A lower bound worked in full for H₂BPH₂⁺, (3e, 4o)

The model geometry is planar C2v, with these bond lengths in Å: B–P 1.92; B–H1, B–H2 1.19; P–H3, P–H4 1.40. Angles: H1–B–P 115°, H3–P–B 125°. H is the Coulomb Hamiltonian of 3 electrons in the 4 natural orbitals of a ²B₁ CASSCF/cc-pVDZ solution, with 10 inner orbitals (6 a₁, 1 b₁, 3 b₂) kept full.

Orbitals (C2v labels; main atomic weights; outer means beyond the valence shells):
1 (a₁): σ(B–P); P 3p 42%, B 2p 27%
2 (b₁): P 3pπ
3 (a₁): σ*(B–P); B 2p 28%, P 3s 20%, B 2s 12%, non-valence 25%
4 (b₁): outer P d

With E_pq = Σ_σ a†_pσ a_qσ, and leaving out the constant energy of the nuclei and inner orbitals, H = Σ h_pq E_pq + ½ Σ (pq|rs)(E_pq E_rs − δ_qr E_ps). The integrals below, rounded to whole millihartrees (mEh), define this finite model, whose lower bounds say nothing about the continuum. Those not related to them by permutation symmetry are zero.
h₁₁ = −1766, h₂₂ = −1387, h₃₃ = −1081, h₄₄ = −968, h₁₃ = −41, h₂₄ = 108
(11|11) = 546, (22|22) = 418, (33|33) = 462, (44|44) = 405, (11|22) = 389, (11|33) = 468, (11|44) = 424, (22|33) = 374, (22|44) = 373, (33|44) = 399
(12|12) = 42, (13|13) = 98, (14|14) = 58, (23|23) = 51, (24|24) = 66, (34|34) = 19
(11|13) = 61, (11|24) = −75, (12|14) = −43, (12|23) = −34, (12|34) = −5, (13|22) = −37, (13|24) = −39, (13|33) = 65, (13|44) = 27, (14|23) = 20, (14|34) = 14, (22|24) = 4, (23|34) = −4, (24|33) = −43, (24|44) = −25

Enclose its lowest doublet energy E by a trial state and a certificate short enough to check.

Energy bounds are rounded outwards (lower ones down, upper ones up), and floors on eigenvalues and the certificate's constant are rounded down. Gaps come from the printed energies.

The determinant Φ with occupations |2100⟩ has E₀ = 2h₁₁ + h₂₂ + (11|11) + 2(11|22) − (12|12) = −3637. These orthogonal functions have its spin:
E₃₁²Φ/2, with coupling to Φ (13|13) = 98, lies −2h₁₁ + 2h₃₃ − (11|11) + (33|33) − 2(11|22) + 2(22|33) + (12|12) − (23|23) = 1247 above it
E₃₁E₄₂Φ, with squared norm 2 and coupling to Φ 2(13|24) − (14|23) = −98
E₂₁E₃₂Φ, with squared norm 2 and coupling to Φ −h₁₃ − (11|13) + 2(12|23) − (13|22) = −51
E₄₁²Φ/2, with coupling to Φ (14|14) = 58
E₂₁E₄₁Φ, with coupling to Φ (12|14) = −43
On Φ and these, H − E₀ has the lower triangle [0; 98, 1247; −98, −73, 2345; −51, 47, 45, 1203; 58, 19, −15, −14, 1399; −43, −4, 68, 30, 87, 993]. The coefficients 1, −0.08, 0.04, 0.04, −0.04, 0.04 give E ≤ −3637 − 17.6096/1.016 ≤ −3654.33. Full CI, which is numerically exact, gives E ≤ −3655.503, so the correlation energy E₀ − E is 18.503 mEh.

On 3 electrons, H is a sum over pairs of K = (h + h′)/2 + v, where h and h′ act on the pair's two electrons and v is their repulsion. A doublet has on average 1.5 singlet and 1.5 triplet pairs. Each costs at least K's lowest eigenvalue for its spin (the D condition). The normalized pair 11 has 2×(−1766)/2 + 546 = −1220.0, and 12 has (−1766 − 1387)/2 + 389 ± 42. Here are K's blocks, as rounded lower triangles, each with a floor on its eigenvalues that was proved by exact elimination.
Singlet 11, 13, 22, 24, 33, 44: [−1220.0; 57.3, −857.5; 42.0, −48.1, −969.0; −60.8, 15.0, 82.0, −738.5; 98.0, 62.9, 51.0, −5.7, −619.0; 58.0, 19.8, 66.0, 41.0, 19.0, −563.0] ≥ −1260.8
Singlet 12, 14, 23, 34: [−1145.5; −64.0, −885.0; −91.5, −44.0, −809.0; −19.0, 20.5, 7.0, −606.5] ≥ −1186.8
Triplet 12, 14, 23, 34: [−1229.5; 22.0, −1001.0; 23.5, 34.0, −911.0; −59.0, −7.5, −15.0, −644.5] ≥ −1238.4
Triplet 13, 24: [−1053.5; −25.0, −870.5] ≥ −1056.9
So E ≥ −1.5×1260.8 − 1.5×1238.4 = −3748.8, a gap of 504% of the correlation energy.

Holes give the Q condition. The full shell has the Fock elements F₁₁ = −1766 + 546 + 2×389 − 42 + 2×468 − 98 + 2×424 − 58 = 1144, F₂₂ = −1387 + 418 + 2×389 − 42 + 2×374 − 51 + 2×373 − 66 = 1144, F₃₃ = −1081 + 462 + 2×468 − 98 + 2×374 − 51 + 2×399 − 19 = 1695, F₄₄ = −968 + 405 + 2×424 − 58 + 2×373 − 66 + 2×399 − 19 = 1686, F₁₃ = 85 and F₂₄ = −102, and the energy tr(h + F) = 467. Its 5 holes have −F for h and the same repulsion, and form 4 singlet and 6 triplet pairs.
Singlet 11, 13, 22, 24, 33, 44: [−26.0; 56.2, −143.8; 42.0, −48.1, −154.0; −60.8, 15.0, 41.7, −268.5; 98.0, 61.9, 51.0, −5.7, −385.5; 58.0, 19.8, 66.0, 0.7, 19.0, −438.0] ≥ −460.9
Singlet 12, 14, 23, 34: [−141.0; −92.5, −225.5; −92.3, −44.0, −284.8; −19.0, 19.8, −21.5, −427.3] ≥ −434.9
Triplet 12, 14, 23, 34: [−225.0; −6.5, −341.5; 24.3, 34.0, −386.8; −59.0, −8.3, 13.5, −465.3] ≥ −484.7
Triplet 13, 24: [−339.8; −25.0, −400.5] ≥ −409.5
So E ≥ 467 − 4×460.9 − 6×484.7 = −4284.8, a gap of 3401%.

Subtracting squares first does better. Let γ_pq = ⟨E_pq⟩ and Γ_pq,rs = Σ_στ ⟨a†_pσ a†_qτ a_sτ a_rσ⟩ = Γ_qp,sr = Γ_rs,pq in a real state, so that ⟨H⟩ = Σ h_pq γ_pq + ½ Σ (pr|qs) Γ_pq,rs. ‖B‖² is ⟨B†B⟩ summed over any spin components, P†_pq = a†_p↑a†_q↓ + a†_q↑a†_p↓ (one term if p = q), and σ_pq = a†_p σ a_q with Pauli's matrices.
s₁ = ‖σ₁₃ − 0.51σ₁₁ − 0.08σ₃₁ + 0.07σ₂₂‖² = 0.7995γ₁₁ + 0.0147γ₂₂ + 3γ₃₃ − 3.06γ₁₃ − 0.7803Γ₁₁,₁₁ + 0.0714Γ₁₂,₁₂ + 0.1428Γ₁₂,₂₁ − 2.0128Γ₁₃,₁₃ − 1.0064Γ₁₃,₃₁ − 0.0147Γ₂₂,₂₂ + 2.8152Γ₁₁,₁₃ + 0.48Γ₁₁,₃₃ − 0.2576Γ₁₂,₂₃ − 0.1288Γ₁₂,₃₂
s₂ = ‖E₁₂ − 0.6E₁₄ − 0.16E₃₂ − 0.05E₄₁‖² = 0.0025γ₁₁ + 1.0256γ₂₂ + 0.36γ₄₄ − 1.2γ₂₄ + Γ₁₂,₂₁ + 0.3625Γ₁₄,₄₁ + 0.0256Γ₂₃,₃₂ − 0.1Γ₁₁,₂₄ + 0.06Γ₁₁,₄₄ − 0.32Γ₁₂,₂₃ − 1.2Γ₁₂,₄₁ + 0.192Γ₁₂,₄₃ + 0.016Γ₁₃,₄₂
s₃ = ‖P†₁₁ + 0.21P†₂₂ + 0.08P†₃₃ − 0.05P†₂₄‖² = 1.0555 − γ₁₁ − 0.0466γ₂₂ − 0.0064γ₃₃ − 0.0025γ₄₄ + 0.021γ₂₄ + 0.5Γ₁₁,₁₁ + 0.02205Γ₂₂,₂₂ + 0.0025Γ₂₄,₂₄ + 0.0025Γ₂₄,₄₂ + 0.0032Γ₃₃,₃₃ + 0.21Γ₁₁,₂₂ − 0.1Γ₁₁,₂₄ + 0.08Γ₁₁,₃₃ − 0.021Γ₂₂,₂₄ + 0.0168Γ₂₂,₃₃ − 0.008Γ₂₄,₃₃
s₄ = ‖E₁₃ − 0.6E₂₄ + 0.12E₃₁ − 0.11E₄₂‖² = 0.0144γ₁₁ + 0.0121γ₂₂ + γ₃₃ + 0.36γ₄₄ + 1.0144Γ₁₃,₃₁ + 0.3721Γ₂₄,₄₂ + 0.24Γ₁₁,₃₃ − 0.364Γ₁₂,₃₄ − 1.2264Γ₁₄,₃₂ + 0.132Γ₂₂,₄₄
s₅ = ‖E₁₄ + 0.84E₂₃ − 0.15E₂₁ + 0.09E₄₁‖² = 0.0306γ₁₁ + 0.7056γ₃₃ + γ₄₄ − 0.252γ₁₃ + 0.0225Γ₁₂,₂₁ + 1.0081Γ₁₄,₄₁ + 0.7056Γ₂₃,₃₂ − 0.3Γ₁₁,₂₄ + 0.18Γ₁₁,₄₄ − 0.252Γ₁₂,₂₃ − 0.027Γ₁₂,₄₁ + 0.1512Γ₁₂,₄₃ + 1.68Γ₁₃,₄₂
s₆ = ‖σ₁₄ + 0.05σ₂₁ − 0.05σ₄₁ + 0.04σ₃₂‖² = 0.015γ₁₁ + 0.0048γ₂₂ + 3γ₄₄ − 0.005Γ₁₂,₁₂ − 0.0025Γ₁₂,₂₁ − 2.005Γ₁₄,₁₄ − 1.0025Γ₁₄,₄₁ − 0.0032Γ₂₃,₂₃ − 0.0016Γ₂₃,₃₂ − 0.3Γ₁₁,₂₄ + 0.3Γ₁₁,₄₄ + 0.01Γ₁₂,₁₄ − 0.16Γ₁₂,₃₄ + 0.005Γ₁₂,₄₁ − 0.08Γ₁₂,₄₃ − 0.012Γ₁₃,₂₂ + 0.008Γ₁₃,₂₄ + 0.004Γ₁₃,₄₂
s₇ = ‖E₁₄ + 0.09E₃₂ + 0.05E₄₁ − 0.05E₂₁‖² = 0.005γ₁₁ + 0.0081γ₂₂ + γ₄₄ + 0.0025Γ₁₂,₂₁ + 1.0025Γ₁₄,₄₁ + 0.0081Γ₂₃,₃₂ − 0.1Γ₁₁,₂₄ + 0.1Γ₁₁,₄₄ − 0.005Γ₁₂,₄₁ + 0.18Γ₁₂,₄₃ − 0.009Γ₁₃,₂₂ + 0.009Γ₁₃,₄₂

In ⟨H⟩ − 56.5s₁ − 62s₂ − 185.3s₃ − 173.2s₄ − 100s₅ − 62.9s₆ − 114s₇, these coefficients change:
constant: −1.0555×185.3 ≥ −195.59
γ₁₁: −1766 − 0.7995×56.5 − 0.0025×62 + 185.3 − 0.0144×173.2 − 0.0306×100 − 0.015×62.9 − 0.005×114 ≈ −1633.09
γ₂₂: −1387 − 0.0147×56.5 − 1.0256×62 + 0.0466×185.3 − 0.0121×173.2 − 0.0048×62.9 − 0.0081×114 ≈ −1446.1
γ₃₃: −1081 − 3×56.5 + 0.0064×185.3 − 173.2 − 0.7056×100 ≈ −1493.07
γ₄₄: −968 − 0.36×62 + 0.0025×185.3 − 0.36×173.2 − 100 − 3×62.9 − 114 ≈ −1454.91
γ₁₃: −82 + 3.06×56.5 + 0.252×100 = 116.09
γ₂₄: 216 + 1.2×62 − 0.021×185.3 ≈ 286.51
Γ₁₁,₁₁: 273 + 0.7803×56.5 − 0.5×185.3 ≈ 224.44
Γ₁₂,₁₂: 389 − 0.0714×56.5 + 0.005×62.9 ≈ 385.28
Γ₁₂,₂₁: 42 − 0.1428×56.5 − 62 − 0.0225×100 + 0.0025×62.9 − 0.0025×114 ≈ −30.45
Γ₁₃,₁₃: 468 + 2.0128×56.5 ≈ 581.72
Γ₁₃,₃₁: 98 + 1.0064×56.5 − 1.0144×173.2 ≈ −20.83
Γ₁₄,₁₄: 424 + 2.005×62.9 ≈ 550.11
Γ₁₄,₄₁: 58 − 0.3625×62 − 1.0081×100 + 1.0025×62.9 − 1.0025×114 ≈ −116.51
Γ₂₂,₂₂: 209 + 0.0147×56.5 − 0.02205×185.3 ≈ 205.74
Γ₂₃,₂₃: 374 + 0.0032×62.9 ≈ 374.2
Γ₂₃,₃₂: 51 − 0.0256×62 − 0.7056×100 + 0.0016×62.9 − 0.0081×114 ≈ −21.97
Γ₂₄,₂₄: 373 − 0.0025×185.3 ≈ 372.54
Γ₂₄,₄₂: 66 − 0.0025×185.3 − 0.3721×173.2 ≈ 1.09
Γ₃₃,₃₃: 231 − 0.0032×185.3 ≈ 230.41
Γ₁₁,₁₃: 122 − 2.8152×56.5 ≈ −37.06
Γ₁₁,₂₂: 42 − 0.21×185.3 ≈ 3.09
Γ₁₁,₂₄: −86 + 0.1×62 + 0.1×185.3 + 0.3×100 + 0.3×62.9 + 0.1×114 = −1
Γ₁₁,₃₃: 98 − 0.48×56.5 − 0.08×185.3 − 0.24×173.2 ≈ 14.49
Γ₁₁,₄₄: 58 − 0.06×62 − 0.18×100 − 0.3×62.9 − 0.1×114 = 6.01
Γ₁₂,₁₄: −150 − 0.01×62.9 ≈ −150.63
Γ₁₂,₂₃: −68 + 0.2576×56.5 + 0.32×62 + 0.252×100 ≈ −8.41
Γ₁₂,₃₂: −74 + 0.1288×56.5 ≈ −66.72
Γ₁₂,₃₄: −78 + 0.364×173.2 + 0.16×62.9 ≈ −4.89
Γ₁₂,₄₁: −86 + 1.2×62 + 0.027×100 − 0.005×62.9 + 0.005×114 ≈ −8.64
Γ₁₂,₄₃: 40 − 0.192×62 − 0.1512×100 + 0.08×62.9 − 0.18×114 ≈ −2.51
Γ₁₃,₂₂: −68 + 0.012×62.9 + 0.009×114 ≈ −66.22
Γ₁₃,₂₄: −10 − 0.008×62.9 ≈ −10.5
Γ₁₃,₄₂: 40 − 0.016×62 − 1.68×100 − 0.004×62.9 − 0.009×114 ≈ −130.27
Γ₁₄,₃₂: −78 + 1.2264×173.2 ≈ 134.41
Γ₂₂,₂₄: 8 + 0.021×185.3 ≈ 11.89
Γ₂₂,₃₃: 51 − 0.0168×185.3 ≈ 47.89
Γ₂₂,₄₄: 66 − 0.132×173.2 ≈ 43.14
Γ₂₄,₃₃: −8 + 0.008×185.3 ≈ −6.52
Sharing each, unrounded, among its equal moments gives new integrals, and a new K.
Singlet 11, 13, 22, 24, 33, 44: [−1184.22; 14.84, −1002.19; 3.09, −46.82, −1034.61; −0.71, −70.39, 109.70, −1076.88; 14.49, 132.97, 47.89, −4.61, −1032.26; 6.01, 19.80, 43.14, 65.94, 19.00, −1049.91] ≥ −1185.82
Singlet 12, 14, 23, 34: [−1184.76; −8.01, −1110.40; −8.54, 62.21, −1117.36; −3.70, 70.02, 24.63, −1055.99] ≥ −1185.84
Triplet 12, 14, 23, 34: [−1123.87; 0.63, −877.37; 0.14, −72.21, −1073.42; −1.19, 42.02, −32.63, −1093.99] ≥ −1124.01
Triplet 13, 24: [−960.53; 59.88, −1079.06] ≥ −1104.05
So E ≥ −195.59 − 1.5×1185.84 − 1.5×1124.01 ≥ −3660.37, a gap of 26%, and with the short trial state −3660.37 ≤ E ≤ −3654.33.

What each square buys, with the weights optimized afresh each time:
square | E ≥ with those up to it | E ≥ with all but it
s₁ | −3701.1 | −3695.5
s₂ | −3692.7 | −3687.8
s₃ | −3674.3 | −3685.1
s₄ | −3670.4 | −3670.1
s₅ | −3663.3 | −3666.0
s₆ | −3662.2 | −3663.0
s₇ | −3660.4 | −3662.2

A semidefinite program over all squares of aa, a†a† and a†a (DQG) certifies −3657.219 (a gap of 9.3%, in 0.04 s). Adding T1 and T2′, the sums of two squares of cubic operators whose three-electron terms cancel, gives −3655.507 (a gap of 0.022%, in 0.1 s).